Certified correlations of the spin-1 Heisenberg chain with biquadratic exchange

Each site n ∈ ℤ has a spin Sₙ of length 1 (ħ = 1), and

H = Σₙ [Sₙ·Sₙ₊₁ − 2 (Sₙ·Sₙ₊₁)²].

Bound the mean of O = Sₙ·Sₙ₊₁, averaged over n, in every ground state, and then other correlations.

Bounds are rounded outwards (lower ones down, upper ones up). Widths come from the printed bounds.

The spectrum of O runs from −2 to 1. A matrix-product state of bond dimension χ = 48 has energy at most U = −6.7524 per site. A ground state of H is a trial state for H + tΣₙO, so if that operator's energy is at least L(t), then t⟨O⟩ ≥ L(t) − U.

For t = 2, that operator is the sum of the translates of

K = 1.5 S₁·S₂ + 1.5 S₂·S₃ − (S₁·S₂)² − (S₂·S₃)².

For total spin 1, with S₁ + S₂ of length 0, 1 or 2, the matrix is [[−25/3, 4√3/3, −√5/3], [4√3/3, −21/4, 7√15/12], [−√5/3, 7√15/12, −53/12]]. The sectors of K begin at −5 for total spin 0, −(25 + √241)/4 ≈ −10.13104 for 1, −3.5 for 2 and 1 for 3. So ⟨O⟩ ≥ (−10.132 + 6.7524)/2 ≥ −1.690.

For t = −2, take

K = −0.5 S₁·S₂ − 0.5 S₂·S₃ − (S₁·S₂)² − (S₂·S₃)².

For total spin 1, with S₁ + S₂ of length 0, 1 or 2, the matrix is [[−13/3, 0, −√5/3], [0, −9/4, √15/4], [−√5/3, √15/4, −41/12]]. The sectors of K begin at −1 for total spin 0, −(13 + √41)/4 ≈ −4.851 for 1, −2.5 for 2 and −3 for 3. So ⟨O⟩ ≤ (−4.851 + 6.7524)/(−2) ≤ −0.950.

Averaged over translations, any state's density matrix on S₁…S₆ has equal marginals on its first and last five spins. Minimizing the energy over all such matrices, at round values of t picked with hindsight from the optimization below, gives:

t | L(t) | ⟨O⟩
−5 | −6.001 | ≤ −0.150
−2 | −4.702 | ≤ −1.025
−1 | −5.759 | ≤ −0.993
2 | −9.648 | ≥ −1.448
5 | −13.831 | ≥ −1.416
10 | −20.931 | ≥ −1.418

With t optimized for each side, and shown rounded, the interval closes as follows. Each row rests on separate certificates, which are not printed. At infinite t, H drops out, which leaves a bound on O alone, such as an end of its spectrum. Widths are fractions of the operator's spectral range.

cluster | L(0) | best t (lower, upper) | ⟨O⟩ | width | time
S₁S₂ | −10.00001 | ∞, −3.0 | −2 to −0.917 | 36% | 0.04 s
S₁S₂S₃ | −7.312 | ∞, −2.21 | −1.501 to −0.954 | 18% | 0.06 s
S₁…S₄ | −7.312 | ∞, −2.21 | −1.501 to −0.954 | 18% | 0.1 s
S₁…S₅ | −6.983 | 5.9, −1.62 | −1.416 to −1.035 | 13% | 0.1 s
S₁…S₆ | −6.983 | 5.9, −1.62 | −1.416 to −1.035 | 13% | 0.3 s

Without any U, S₁…S₆ allows −1.437 to 1; with U = −4.99999 (χ = 1), −1.437 to −0.333; with U = −5.987 (χ = 2), −1.437 to −0.681; with U = −6.664 (χ = 4), −1.427 to −0.983; with U = −6.722 (χ = 8), −1.420 to −1.017.

The same method bounds other means. The last two columns, from the density matrix that gives L(0) and from the trial state, are uncertified.

operator | spectral range | proved on S₁…S₆ | width | at L(0) | trial state
Sₙ·Sₙ₊₁ | 3 | −1.416 to −1.035 | 13% | −1.276 | −1.210
(Sₙ·Sₙ₊₁)² | 3 | 2.668 to 2.880 | 7.1% | 2.853 | 2.771
Sₙ·Sₙ₊₂ | 3 | 0.146 to 0.905 | 25% | 0.599 | 0.508
Sₙ·Sₙ₊₃ | 3 | −1.062 to −0.164 | 30% | −0.646 | −0.410
Sₙ·Sₙ₊₄ | 3 | −0.045 to 0.905 | 32% | 0.599 | 0.280

These averages over n have consequences. The spins Sₙ and Sₙ₊₁ are entangled for at least some n, as −1.035 < −1, the limit for separable states. The sign of ⟨Sₙ·Sₙ₊₄⟩ stays open.